Order of two Bloch levels at Z in an orthorhombic lattice with space group P2₁2₁2

A particle in the infinite continuum has H = −∇² + V, with

V = 0.6 C₁ + 0.8 C₂ + 0.5 C₃ + 0.8 C₄
C₁ = cos z
C₂ = cos x cos y
C₃ = cos x sin z
C₄ = sin x sin y sin z

The coordinates are the phases bᵢ·r of the cell's reciprocal basis, so ∇² = ∂x² + 1.5∂y² + 2∂z², with energies in units of ħ²b₁²/2m. Reciprocal vectors G = (h, j, l) have integer entries, and |G|² = h² + 1.5j² + 2l².

At Bloch vector k = (0, 0, 1/2), sector A is even under (x, y, z) → (−x, −y, z) and (−x + π, y + π, −z). Sector B is even under (−x, −y, z), and odd under (−x + π, y + π, −z). Bound their lowest levels, E_A and E_B, and Δ = E_B − E_A.

Bounds are rounded outwards (lower ones down, upper ones up). Percentages, and bounds on Δ for this V, come from the printed numbers.

Term by term V ≥ −(0.6×1 + 0.8×1 + 0.5×1 + 0.8×1) = −2.7, and subdividing the cell proves V ≥ v = −1.59.

Sector A has symmetrized waves of kinetic energy 0.5, 1.5, 2, …, of which 17 are needed.

function | kinetic energy t | mean square
f₁ = cos(z/2) | 0.5 | 1/2
f₂ = cos x sin(z/2) | 1.5 | 1/4
f₃ = cos y sin(z/2) | 2 | 1/4
f₄ = cos x cos y cos(z/2) | 3 | 1/8
f₅ = sin x sin y sin(z/2) | 3 | 1/8
f₆ = cos 2x cos(z/2) | 4.5 | 1/4
f₇ = cos(3z/2) | 4.5 | 1/2
f₈ = cos x sin(3z/2) | 5.5 | 1/4
f₉ = cos 2x cos y sin(z/2) | 6 | 1/8
f₁₀ = cos y sin(3z/2) | 6 | 1/4
f₁₁ = cos 2y cos(z/2) | 6.5 | 1/4
f₁₂ = cos x cos y cos(3z/2) | 7 | 1/8
f₁₃ = sin x sin y sin(3z/2) | 7 | 1/8
f₁₄ = cos 2x cos y sin(3z/2) | 10 | 1/8
f₁₅ = cos 2x cos 2y cos(z/2) | 10.5 | 1/8
f₁₆ = sin 2x sin 2y sin(z/2) | 10.5 | 1/8
f₁₇ = sin 2x sin 2y sin(3z/2) | 14.5 | 1/8

C₁f₁ = (1/2) f₁ + (1/2) f₇
C₂f₁ = f₄
C₃f₁ = (1/2) f₂ + (1/2) f₈
C₄f₁ = (1/2) f₅ + (1/2) f₁₃
Vf₁ = 0.3 f₁ + 0.25 f₂ + 0.8 f₄ + 0.4 f₅ + 0.3 f₇ + 0.25 f₈ + 0.4 f₁₃
C₁f₄ = (1/2) f₄ + (1/2) f₁₂
C₂f₄ = (1/4) f₁ + (1/4) f₆ + (1/4) f₁₁ + (1/4) f₁₅
C₃f₄ = (1/4) f₃ + (1/4) f₉ + (1/4) f₁₀ + (1/4) f₁₄
C₄f₄ = (1/8) f₁₆ + (1/8) f₁₇
Vf₄ = 0.2 f₁ + 0.125 f₃ + 0.3 f₄ + 0.2 f₆ + 0.125 f₉ + 0.125 f₁₀ + 0.2 f₁₁ + 0.3 f₁₂ + 0.125 f₁₄ + 0.2 f₁₅ + 0.1 f₁₆ + 0.1 f₁₇

So f₁ has energy θ = 0.5 + 0.3 = 0.8, and squared couplings (after normalization) w₂ = 0.25²/2 = 0.03125, w₄ = 0.8²/4 = 0.16, w₅ = 0.4²/4 = 0.04, w₇ = 0.3² = 0.09, w₈ = 0.25²/2 = 0.03125 and w₁₃ = 0.4²/4 = 0.04. Orthogonal to f₁ and f₄, H ≥ t + v ≥ 1.5 − 1.59 = −0.09. So E = −0.129 is a lower bound if the Schur complement of H − E on f₁ and f₄ is nonnegative. Each other function lowers that by at most the product of its couplings over t + v − E, which leaves 1/2 × [[a, b], [b, c]], with
a = 0.929 − 0.03125/0.039 − 0.04/1.539 − 0.09/3.039 − 0.03125/4.039 − 0.04/5.539 ≥ 0.0571
c = 0.85725 − 0.0078125/0.539 − 0.02/3.039 − (3/256)/4.539 − 0.02/5.039 − 0.0225/5.539 − (1/256)/8.539 − 0.0125/9.039 − 0.0025/13.039 ≥ 0.8235
b = 0.2
As a > 0 and ac ≥ b², E_A ≥ −0.129. From above, f₁ + u f₄ has energy (0.8 + 0.4 u + 0.825 u²)/(1 + 0.25 u²), and u = −0.31 gives E_A ≤ 0.738.

Sector B starts at t = 0.5, 1.5, 2, …, of which 17 are needed.

function | t | mean square
g₁ = sin(z/2) | 0.5 | 1/2
g₂ = cos x cos(z/2) | 1.5 | 1/4
g₃ = cos y cos(z/2) | 2 | 1/4
g₄ = sin x sin y cos(z/2) | 3 | 1/8
g₅ = cos x cos y sin(z/2) | 3 | 1/8
g₆ = cos 2x sin(z/2) | 4.5 | 1/4
g₇ = sin(3z/2) | 4.5 | 1/2
g₈ = cos x cos(3z/2) | 5.5 | 1/4
g₉ = cos 2x cos y cos(z/2) | 6 | 1/8
g₁₀ = cos y cos(3z/2) | 6 | 1/4
g₁₁ = cos 2y sin(z/2) | 6.5 | 1/4
g₁₂ = sin x sin y cos(3z/2) | 7 | 1/8
g₁₃ = cos x cos y sin(3z/2) | 7 | 1/8
g₁₄ = cos 2x cos y cos(3z/2) | 10 | 1/8
g₁₅ = sin 2x sin 2y cos(z/2) | 10.5 | 1/8
g₁₆ = cos 2x cos 2y sin(z/2) | 10.5 | 1/8
g₁₇ = sin 2x sin 2y cos(3z/2) | 14.5 | 1/8

C₁g₁ = −(1/2) g₁ + (1/2) g₇
C₂g₁ = g₅
C₃g₁ = (1/2) g₂ − (1/2) g₈
C₄g₁ = (1/2) g₄ − (1/2) g₁₂
Vg₁ = −0.3 g₁ + 0.25 g₂ + 0.4 g₄ + 0.8 g₅ + 0.3 g₇ − 0.25 g₈ − 0.4 g₁₂
C₁g₅ = −(1/2) g₅ + (1/2) g₁₃
C₂g₅ = (1/4) g₁ + (1/4) g₆ + (1/4) g₁₁ + (1/4) g₁₆
C₃g₅ = (1/4) g₃ + (1/4) g₉ − (1/4) g₁₀ − (1/4) g₁₄
C₄g₅ = (1/8) g₁₅ − (1/8) g₁₇
Vg₅ = 0.2 g₁ + 0.125 g₃ − 0.3 g₅ + 0.2 g₆ + 0.125 g₉ − 0.125 g₁₀ + 0.2 g₁₁ + 0.3 g₁₃ − 0.125 g₁₄ + 0.1 g₁₅ + 0.2 g₁₆ − 0.1 g₁₇

Here θ = 0.5 − 0.3 = 0.2, and w₂ = 0.25²/2 = 0.03125, w₄ = 0.4²/4 = 0.04, w₅ = 0.8²/4 = 0.16, w₇ = 0.3² = 0.09, w₈ = 0.25²/2 = 0.03125 and w₁₂ = 0.4²/4 = 0.04. Keeping g₁ and g₅, with E = −0.203 below 1.5 − 1.59:
a = 0.403 − 0.03125/0.113 − 0.04/1.613 − 0.09/3.113 − 0.03125/4.113 − 0.04/5.613 ≥ 0.058
c = 0.72575 − 0.0078125/0.613 − 0.02/3.113 − (3/256)/4.613 − 0.02/5.113 − 0.0225/5.613 − (1/256)/8.613 − 0.0125/9.113 − 0.0025/13.113 ≥ 0.6941
b = 0.2
As a > 0 and ac ≥ b², E_B ≥ −0.203. From above, g₁ + u g₅ has energy (0.2 + 0.4 u + 0.675 u²)/(1 + 0.25 u²), and u = −0.31 gives E_B ≤ 0.138.

So far −0.941 ≤ Δ ≤ 0.267, which leaves the order open. Now let P project on a sector's n functions of least kinetic energy, listed above or not. Ritz's upper bound ignores the rest. Schur's lower bound keeps the couplings to them, but lowers V to −1.59 among them. Aronszajn's lowers W = V + 1.59 ≥ 0 to WP(PWP)⁻¹PW, and also bounds the second level, which Temple's inequality needs.

sector | n | Ritz (upper) | Schur | Aronszajn | Temple | (upper − best lower)/splitting | time
A | 1 | 0.80 | −0.14 | −0.11 | no bound | 176% | 4 ms
A | 3 | 0.71 | 0.45 | 0.48 | −0.66 | 44% | 4 ms
A | 7 | 0.602 | 0.586 | 0.586 | 0.415 | 3.1% | 4 ms
A | 16 | 0.5911 | 0.5893 | 0.5893 | 0.5580 | 0.35% | 5 ms
A | 40 | 0.589587 | 0.589572 | 0.589572 | 0.589087 | 0.0029% | 9 ms
A | 90 | 0.58957339 | 0.58957332 | 0.58957332 | 0.58956950 | 1.4×10⁻⁵% | 23 ms
B | 1 | 0.20 | −0.22 | −0.18 | no bound | 73% | 4 ms
B | 3 | 0.18 | −0.01 | 0.01 | −0.12 | 33% | 4 ms
B | 7 | 0.089 | 0.066 | 0.067 | 0.018 | 4.3% | 4 ms
B | 16 | 0.07272 | 0.07211 | 0.07213 | 0.06882 | 0.11% | 5 ms
B | 40 | 0.072209 | 0.072197 | 0.072197 | 0.072090 | 0.0023% | 9 ms

Hence −0.51737639 ≤ Δ ≤ −0.51736432, and B is lower. Among all the levels at this k (uncertified), E_A is band 2 and E_B is band 1.

First-order perturbation theory gives Δ = −0.6. Second order gives 0.8 − 0.03125/1 − 0.2/2.5 − 0.09/4 − 0.03125/5 − 0.04/6.5 ≈ 0.654 for A, which is provably too high, by about 12% of |Δ|. For B it gives 0.2 − 0.03125/1 − 0.2/2.5 − 0.09/4 − 0.03125/5 − 0.04/6.5 ≈ 0.054, which is provably too low, by about 3.5% of |Δ|.

By Hellmann–Feynman, ⟨C⟩ is a level's slope in that term's amplitude. The means in the converged states are uncertified, and the last column is proved.

term | mean in f₁ | in state A | in g₁ | in state B | Δ without the term
C₁ | 1/2 | 0.20 | −1/2 | −0.55 | [−0.000001, 0.000001]
C₂ | 0 | −0.22 | 0 | −0.16 | [−0.539, −0.538]
C₃ | 0 | −0.32 | 0 | −0.11 | [−0.587, −0.586]
C₄ | 0 | −0.05 | 0 | −0.04 | [−0.523, −0.522]